Ground-state energy of soft matter on a line with the flat-topped repulsion exp(−(r/5.05)⁸)

Identical classical particles lie on a line at mean density 1, with the pair energy v(r) = exp(−(r/5.05)⁸). They may coincide. Bound e₀, the infimum of the energy per particle e over all periodic configurations, with any cell and any number of particles in it.

Bounds are rounded outwards (lower ones down, upper ones up) after allowing for numerical error, which can move even a round value. Unless stated otherwise, gaps come from the printed bounds.

Poisson summation gives, for any smooth and rapidly falling radial h,
e = [ĥ(0) − h(0)]/2 + ½ Σ n (v − h)(r) + ½ Σ m ĥ(k),
where n is the mean number of partners at distance r, m ≥ 0 is the Bragg intensity at |k| > 0 (1 for each reciprocal vector of a lattice), and transforms use exp(−2πik·x). The first term is Cohn and Kumar's bound if h ≤ v and ĥ ≥ 0. Numerically v̂(0) = 9.512, and v̂ dips to −1.7 at k = 0.15, so h = v isn't allowed. The evenly spaced crystal has its first Bragg shell at 1.000, and putting that at the dip would take (1.000/0.15) = 6.7 particles per site.

The best trial crystal from a wider scan, and four of its rivals, with each pair on a site costing v(0) = 1. Both v and e use the unrounded r, and e covers all shells, with the tail bounded.
crystal | per site | first three r (n) on other sites | v(r) | e, at most
evenly spaced | 6 | 6 (12), 12 (12), 18 (12) | 0.0189, <10⁻¹², <10⁻¹² | 2.61315
evenly spaced | 7 | 7 (14), 14 (14), 21 (14) | 1.21×10⁻⁶, <10⁻¹², <10⁻¹² | 3.001
evenly spaced | 8 | 8 (16), 16 (16), 24 (16) | <10⁻¹², <10⁻¹², <10⁻¹² | 3.501
evenly spaced | 5 | 5 (10), 10 (10), 15 (10) | 0.397, <10⁻¹², <10⁻¹² | 3.99
evenly spaced | 9 | 9 (18), 18 (18), 27 (18) | <10⁻¹², <10⁻¹², <10⁻¹² | 4.01

A certificate of degree 3. With x = 0.03πr² and y = πk²/0.03, the transform takes x, x², x³ times e⁻ˣ to 0.5 − y, 0.75 − 3y + y², 1.875 − 11.25y + 7.5y² − y³ times 0.03^(−1/2) e⁻ʸ. So
h = (0.9999 + 0.09207x + 0.3318x² − 0.1173x³) e⁻ˣ has
ĥ = 0.03^(−1/2) (1.0748475 + 0.232155y − 0.54795y² + 0.1173y³) e⁻ʸ.
Interval arithmetic proves h ≤ v and ĥ ≥ 0. It's nearly tight at r = 0 (v = 1.000, h = 0.9999), r = 6.05 (v = 0.01436, h = 0.01431) and k = 0.17 (ĥ = 0.0028). With ĥ(0) = 6.2056 it gives e₀ ≥ 2.602.

Higher degrees, verified in the same way, with the best of five widths. Gaps are relative to the correlation energy, 2.143, by which the upper bound undercuts the 4.756 of uncorrelated particles. The shells (uncertified) are the first with a weight over 0.001 in the relaxed optimum, the cheapest n, m ≥ 0 that obey Poisson's formula to that degree. No configuration need have them.
degree | x/πr² | r (n) | k (m) | lower bound | gap | seconds (for that width)
3 | 0.03 | 0 (5.03), 6.047 (12.2) | 0.166 (2.02) | 2.60359 | 0.45% | 0.04
7 | 0.03 | 0 (5.04), 6.037 (12.1), 12.073 (12.1) | 0.166 (2), 0.331 (2) | 2.61169 | 0.068% | 0.08
15 | 0.03 | 0 (5.04), 6.037 (12.1), 12.074 (12.1) | 0.166 (2), 0.331 (2) | 2.61169 | 0.068% | 0.2
Degrees 27 and 41 gave no better verified bound. So 2.61169 ≤ e₀ ≤ 2.61315.

The gap, from unrounded values, shell by shell in the best trial state:
shell | n or m | share of gap
r = 0 | 5 | under 0.1%
r = 6 | 12 | 84.5%
r = 12 | 12 | under 0.1%
k = 0.167 | 2 | 14.7%
k = 0.333 | 2 | 0.8%
k = 0.5 | 2 | under 0.1%
Farther shells supply under 0.1%.

The last h also proves e₀ ≥ 3.11169ρ − 0.5 at every density ρ. If no two particles are closer than r₀, h ≤ v is only needed beyond it, and degree 41 gives e ≥ 2.61363 for r₀ = 0.05. So no configuration that keeps all particles 0.05 apart can reach e₀.